Moment hierarchy for the spin-1/2 XY model on the pendant-spin lonsdaleite lattice, J = (1, 1, 1)

Spins 1/2 with Pauli matrices X, Y, Z sit on the infinite lonsdaleite lattice with one extra site hanging from every site. Its 3D cell has eight sites (A1 to A4, B1 to B4), and A2(−1,0,0) is A2 shifted by (−1,0,0) cells. Each cell's twelve bonds form three symmetry classes:
class 1, J₁ = 1: A1–A2, A1–A2(−1,0,0), A1–A2(0,1,0), A3–A4, A3–A4(−1,0,0), A3–A4(0,1,0) (making sheets)
class 2, J₂ = 1: A1–A3, A2–A4(0,0,−1) (making dimers)
class 3, J₃ = 1: A1–B1, A2–B3, A3–B4, A4–B2 (to the pendant sites, making dimers)
H = Σ J (XᵢXⱼ + YᵢYⱼ) counts each bond once. Bound the ground-state energy per site, e.

Bounds and proved ranges are rounded outwards (lower ends down, upper ends up). Gaps and percentages come from the printed numbers.

Let t₁, t₂, t₃ be the means of ⟨XX + YY⟩ over each class. Then e = 0.75 t₁ + 0.25 t₂ + 0.5 t₃. Averaged over spin rotations about z, a bond has ⟨XX⟩ = ⟨YY⟩ = t/2. Squares give a first bound. Products are symmetrized, so that anticommuting strings cancel, and a string outside H is bounded by ±1.
Call A1 site 0 and A2, A2(−1,0,0), A2(0,1,0), A3, B1 sites 1 to 5, with T₁ = X₀X₁+X₀X₂+X₀X₃+Y₀Y₁+Y₀Y₂+Y₀Y₃, T₂ = X₀X₄+Y₀Y₄ and T₃ = X₀X₅+Y₀Y₅. For V = 4.7 + 0.5 T₁ + 0.5 T₂ + T₃,
  0 ≤ V² = 22.09 + 4.7 T₁ + 4.7 T₂ + 9.4 T₃ + 0.25 T₁² + 0.5 T₁T₂ + T₁T₃ + 0.25 T₂² + T₂T₃ + T₃².
On average T₁ = 3t₁, T₂ = t₂, T₃ = t₃, T₁² ≤ 24, T₁T₂ ≤ 6, T₁T₃ ≤ 6, T₂² ≤ 4, T₂T₃ ≤ 2 and T₃² ≤ 4, so 14.1 t₁ + 4.7 t₂ + 9.4 t₃ ≥ −44.09.
Multiplying by 5/94 gives e ≥ −2.3453.

Any state bounds e from above. These repeat a unit along the given cell vectors, perhaps with commuting or disjoint gates on top, so that interval arithmetic can evaluate them on the infinite lattice.
optimized unit | repeated by | e ≤
eight unentangled spins | (1,0,0) (0,1,0) (0,0,1) | −1.5 + 10⁻⁶
eight spins with 12 commuting gates exp(−iθSᶻSᶻ), one a bond, in local axes | (1,0,0) (0,1,0) (0,0,1) | −1.6205
one 16-site cluster | (1,2,0) (1,0,0) (0,0,1) | −1.5969
one 16-site cluster joined by two 4-site gates | (1,2,0) (1,1,−1) (1,0,0) | −1.6194

The matrix ⟨P†Q⟩ over any list of operators is positive semidefinite in every state. A ground state averaged over symmetries keeps its energy, so entries can be equated under translations and 24 point operations, and many vanish or coincide by spin symmetries and time reversal. Optimizing over the remaining entries, or moments, is a semidefinite program, whose dual certificate is verified in interval arithmetic. Lists are centred on A1 and B1, with 1 included, and reach is the sum of an operator's sites' distances from the centre, in bonds. For example, with A1, A2, A3, B1 as sites 0 to 3, the matrix's real part includes
P \ Q | X₀ | X₁ | X₂ | iZ₀Y₂ | iZ₀Y₃
X₀ | 1 | (1/2)t₁ | (1/2)t₂ | (1/2)t₂ | (1/2)t₃
X₁ | (1/2)t₁ | 1 | ⟨X₁X₂⟩ | 0 | 0
X₂ | (1/2)t₂ | ⟨X₁X₂⟩ | 1 | −⟨Z₀Z₂⟩ | 0
iZ₀Y₂ | (1/2)t₂ | 0 | −⟨Z₀Z₂⟩ | 1 | ⟨Y₂Y₃⟩
iZ₀Y₃ | (1/2)t₃ | 0 | 0 | ⟨Y₂Y₃⟩ | 1

rung | operators added (how many at each centre) | moments | e ≥ | relative gap to −1.6205 | uncertified t₁, t₂, t₃ | seconds
1 | X, Y, Z to reach 1 (18+6); H's own bond strings to reach 1 (10+2) | 14 | −2.1214 | 31% | −1.41, −1.41, −1.41 | <0.1
2 | X, Y, Z to reach 2 (66+18); H's own bond strings to reach 3 (42+10) | 126 | −2.1214 | 31% | −1.41, −1.41, −1.41 | <0.1
3 | other Pauli strings on bonds to reach 3 (147+35) | 379 | −1.7042 | 5.2% | −1.06, −1.06, −1.29 | 0.1
4 | products of spins two steps apart to reach 2 (234+36) | 1224 | −1.6822 | 3.8% | −1.04, −1.04, −1.29 | 0.8
5 | three-spin products to reach 2 (270+0) | 1224 | −1.6754 | 3.4% | −1.03, −1.03, −1.28 | 1
6 | X, Y, Z to reach 3 (177+66); other Pauli strings on bonds to reach 5 (483+147); three-spin products to reach 3 (702+108) | 4258 | −1.6543 | 2.1% | −1.02, −1.02, −1.26 | 21
Three-spin products live on connected triples.

Starting from rung 5's −1.6754, each group of operators is either dropped or extended by one shell, and the extensions' gains were used to choose rung 6:
operators | e ≥ if dropped | next reach (how many) | moments | e ≥ if extended
X, Y, Z | −1.6820 | 3 (177+66) | 1750 | −1.6629
H's own bond strings | −1.6757 | 5 (138+42) | 1882 | −1.6754
other Pauli strings on bonds | −1.6852 | 5 (483+147) | 2980 | −1.6632
products of spins two steps apart | −1.6852 | not run | – | –
three-spin products | −1.6822 | 3 (702+108) | 1224 | −1.6716
Of the extensions that were run, that of X, Y, Z gains most, 0.0125 or 23% of that rung's gap.

Rung 6 raises the −2.3453 worked out above to −1.6543, with a separate certificate that isn't printed. So −1.6543 ≤ e ≤ −1.6205, which is 0.1205 to 0.1543 below the unentangled state's −1.5. Quantum Monte Carlo on 1152 sites at temperature 1/10 gives an uncertified −1.6351 ± 0.0005, 57% of the way from the lower bound to the upper. Minimizing and maximizing a mean under rung 5 and e ≤ −1.6205 bounds it too.
symmetry-averaged mean | rung 6, uncertified | best trial state | proved range
t₁ | −1.023 | −1.015 | −1.145 to −0.824
t₂ | −1.023 | −1.015 | −1.317 to −0.669
t₃ | −1.263 | −1.212 | −1.535 to −1.015
XX on A1–B3 (2 steps) | 0.479 | not run | 0.374 to 0.547
XX on A1–B4 (2 steps) | 0.479 | not run | 0.290 to 0.605
XX on A1–A3(0,0,−1) (3 steps) | −0.441 | not run | −0.632 to −0.103
XX on A1–A3(1,0,0) (3 steps) | −0.440 | not run | not run
XX on A1–B4(0,0,−1) (4 steps) | 0.462 | not run | not run

At other values of J₂, rung 5 and a state with commuting gates, its repeating unit and angles chosen afresh for each row, give these bounds, beside the rung's uncertified means:
J₂ | e ≥ | e ≤ | relative gap | t₁ | t₂ | t₃ | XX on A1–B3
0.25 | −1.4986 | −1.4422 | 3.9% | −1.03 | −0.82 | −1.35 | 0.48
0.5 | −1.5533 | −1.4989 | 3.6% | −1.04 | −0.91 | −1.32 | 0.48
0.75 | −1.6125 | −1.5584 | 3.5% | −1.04 | −0.98 | −1.30 | 0.49
1.25 | −1.7417 | −1.6852 | 3.4% | −1.03 | −1.09 | −1.26 | 0.49
1.5 | −1.8111 | −1.7523 | 3.4% | −1.02 | −1.13 | −1.24 | 0.49
2 | −1.9579 | −1.8938 | 3.4% | −0.99 | −1.22 | −1.21 | 0.48